A one-dimensional cluster A₃BC with contact forces

The real line holds three bosons A of mass 1, one particle B of mass 1 and one particle C of mass 3. H = Σpᵢ²/2mᵢ + Σgᵢⱼδ(xᵢ − xⱼ) over ten pairs (ħ = 1), where g(AA) = 1, g(AB) = −2, g(AC) = −1 and g(BC) = 0. Is A₃BC stable, and where is the bottom E of its spectrum?

Decimal bounds, including those on the margin of stability, are rounded outwards (lower ones down, upper ones up). Percentages come from the printed bounds.

A pair of reduced mass μ has the cusp exp(−κ|x|), with κ = −μg: κ(AA) = −1 × 1/2 = −1/2, κ(AB) = 2 × 1/2 = 1, κ(AC) = 1 × 3/4 = 3/4 and κ(BC) = 0 × 3/4 = 0. So AB is bound at −½ × 1 × 2 = −1 and AC is bound at −½ × 3/4 × 1 = −3/8.

Hall–Post: the internal kinetic energy is the sum of the pairs' relative ones with weights (mᵢ + mⱼ)/7, and each weight divides that pair's energy. Dropping the AA repulsion leaves E ≥ −3 × 1/(2/7) − 3 × (3/8)/(4/7) = −399/32 ≥ −12.4688.

Barta: E is at least the least Hψ/ψ of any positive ψ. The product ψ of the ten cusps cancels every δ, and decays in each gap at the rate a = Σκ of the pairs spanning it. With vᵢ = −∂ᵢ ln ψ/mᵢ, the ten orderings up to reflection have
ordering | a | v | Hψ/ψ = −Σ½mv² | probability
AAABC | 3/4, 5/2, 21/4, 9/4 | −3/4, −7/4, −11/4, 3, 3/4 | −175/16 | 1/52
AAACB | 3/4, 5/2, 21/4, 3 | −3/4, −7/4, −11/4, 3/4, 3 | −175/16 | 3/208
AABAC | 3/4, 5/2, 3/2, 9/4 | −3/4, −7/4, 1, −3/4, 3/4 | −55/16 | 7/104
AABCA | 3/4, 5/2, 3/2, 3/4 | −3/4, −7/4, 1, 1/4, 3/4 | −43/16 | 21/104
AACAB | 3/4, 5/2, 7/4, 3 | −3/4, −7/4, 1/4, −5/4, 3 | −115/16 | 9/208
AACBA | 3/4, 5/2, 7/4, 3/4 | −3/4, −7/4, 1/4, 1, 3/4 | −43/16 | 9/52
ABAAC | 3/4, 7/4, 3/2, 9/4 | −3/4, −1, 1/4, −3/4, 3/4 | −31/16 | 5/52
ABACA | 3/4, 7/4, 3/2, 3/4 | −3/4, −1, 1/4, 1/4, 3/4 | −19/16 | 15/52
ACAAB | 3/4, 3/2, 7/4, 3 | −3/4, −1/4, −1/4, −5/4, 3 | −91/16 | 15/208
BAAAC | 3, 7/4, 3/2, 9/4 | −3, 5/4, 1/4, −3/4, 3/4 | −103/16 | 5/208
The least value, in AAABC and AAACB, proves E ≥ −175/16 = −10.9375. The probabilities go as 1/Πa, and averaging gives E ≤ −1253/416 ≤ −3.0120.

The v need not be a gradient. Squaring ∂ᵢ + mᵢvᵢ proves E ≥ −max Σ½mv² whenever the separation speeds of two neighbours, before and after their exchange, add up to at least −2g: −2 for AA, 4 for AB, 2 for AC and 0 for BC. The optimum rounds to this, with v reversed and negated in mirror images.
ordering | v | Σ½mv²
AAABC | 0, −0.94, −1.94, 1.6, 0.43 | 3.88095
AAACB | 0, −0.94, −1.94, 0.42, 1.59 | 3.85225
AABAC | −1, −2, −0.11, 0.35, 0.93 | 3.86465
AABCA | −0.93, −1.93, 0.62, 0.21, 1.63 | 3.8817
AACAB | −0.45, −1.45, −0.01, −0.37, 2.3 | 3.8661
AACBA | −0.83, −1.83, 0.1, 0.51, 1.84 | 3.85675
ABAAC | −1.86, −1.26, 0.85, −0.15, 0.81 | 3.88025
ABACA | −1.94, −1.11, 0.34, 0.41, 1.45 | 3.85905
ACAAB | −1, −0.31, 0.25, −0.75, 2.42 | 3.88485
BAAAC | −2.19, 1.21, 0.21, −0.79, 0.52 | 3.8698
In AABCA, for instance, AA has 2 × (−1) = −2, AB has 2.55 + 1.45 = 4 with ABACA, BC has −0.41 + 0.41 = 0 with AACBA and CA has 1.42 + 0.58 = 2 with AABAC. Hence E ≥ −3.88485.

For an upper bound, let the rate in a gap depend freely on the two groups that it separates: a = 1.2 for A–A₂BC, 2.6 for B–A₃C, 2.3 for C–A₃B, 2.7 for A₂–ABC, 2.2 for AB–A₂C, 2.1 for AC–A₂B and 4.5 for BC–A₃.
ordering | probability, rounded to sum to 1 | v | Σ½mv² | contacts Σga
AAABC | 0.0399 | −1.2, −1.5, −1.8, 2.2, 23/30 | 6.767 | 1.2 + 2.7 − 9 = −5.1
AAACB | 0.0353 | −1.2, −1.5, −1.8, 19/30, 2.6 | 7.447 | 1.2 + 2.7 − 4.5 = −0.6
AABAC | 0.0854 | −1.2, −1.5, 0.6, −0.2, 23/30 | 2.927 | 1.2 − 5.4 − 4.2 − 2.3 = −10.7
AABCA | 0.1638 | −1.2, −1.5, 0.6, 0.3, 1.2 | 2.880 | 1.2 − 5.4 − 1.2 = −5.4
AACAB | 0.0722 | −1.2, −1.5, 1/6, −0.4, 2.6 | 5.347 | 1.2 − 2.7 − 2.2 − 5.2 = −8.9
AACBA | 0.1563 | −1.2, −1.5, 1/6, 1, 1.2 | 3.107 | 1.2 − 2.7 − 2.4 = −3.9
ABAAC | 0.1049 | −1.2, −1, 0.1, −0.2, 23/30 | 2.127 | −2.4 − 4.4 + 2.1 − 2.3 = −7
ABACA | 0.2010 | −1.2, −1, 0.1, 0.3, 1.2 | 2.080 | −2.4 − 4.4 − 2.1 − 1.2 = −10.1
ACAAB | 0.0928 | −1.2, −0.3, −0.1, −0.4, 2.6 | 4.320 | −1.2 − 2.1 + 2.2 − 5.2 = −6.3
BAAAC | 0.0484 | −2.6, 0.4, 0.1, −0.2, 23/30 | 4.367 | −5.2 + 2.2 + 2.1 − 2.3 = −3.2
The unrounded entries give E ≤ −3.3999, and sums of 3, 8 and 24 such functions, with identical particles told apart and then symmetrized, give −3.4972, −3.5240 and −3.5422 (4.1 s).

Against E ≤ −3.5422, relative gaps are 252% for Hall–Post, 209% for Barta and 9.2% for the unrounded v, whose bound is −3.8697 (30 ms). Dropping the AA repulsion lowers that to −5.548. Uncertified, the optimum's multipliers (and the trial state) give probability 0.131 (0.185) to ABACA, 0.139 (0.150) to AABCA and 0.132 (0.147) to AACBA, the trial state's three likeliest orderings, while ⟨δ⟩ is 0.33 (0.46) for AA, 1.03 (0.97) for AB, 0.85 (0.89) for AC and 0.85 (0.86) for BC.

The same bound on the fragments gives thresholds of at least −2.8398 for A + A₂BC, at least −2.4221 for C + A₃B, at least −2.1769 for AC + A₂B, at least −1.5770 for AB + A₂C, at least −1.5076 for A₂ + ABC, at least −0.6927 for B + A₃C and 0 for BC + A₃. So A₃BC is stable, by at least 0.7024, or about 20% of |E|.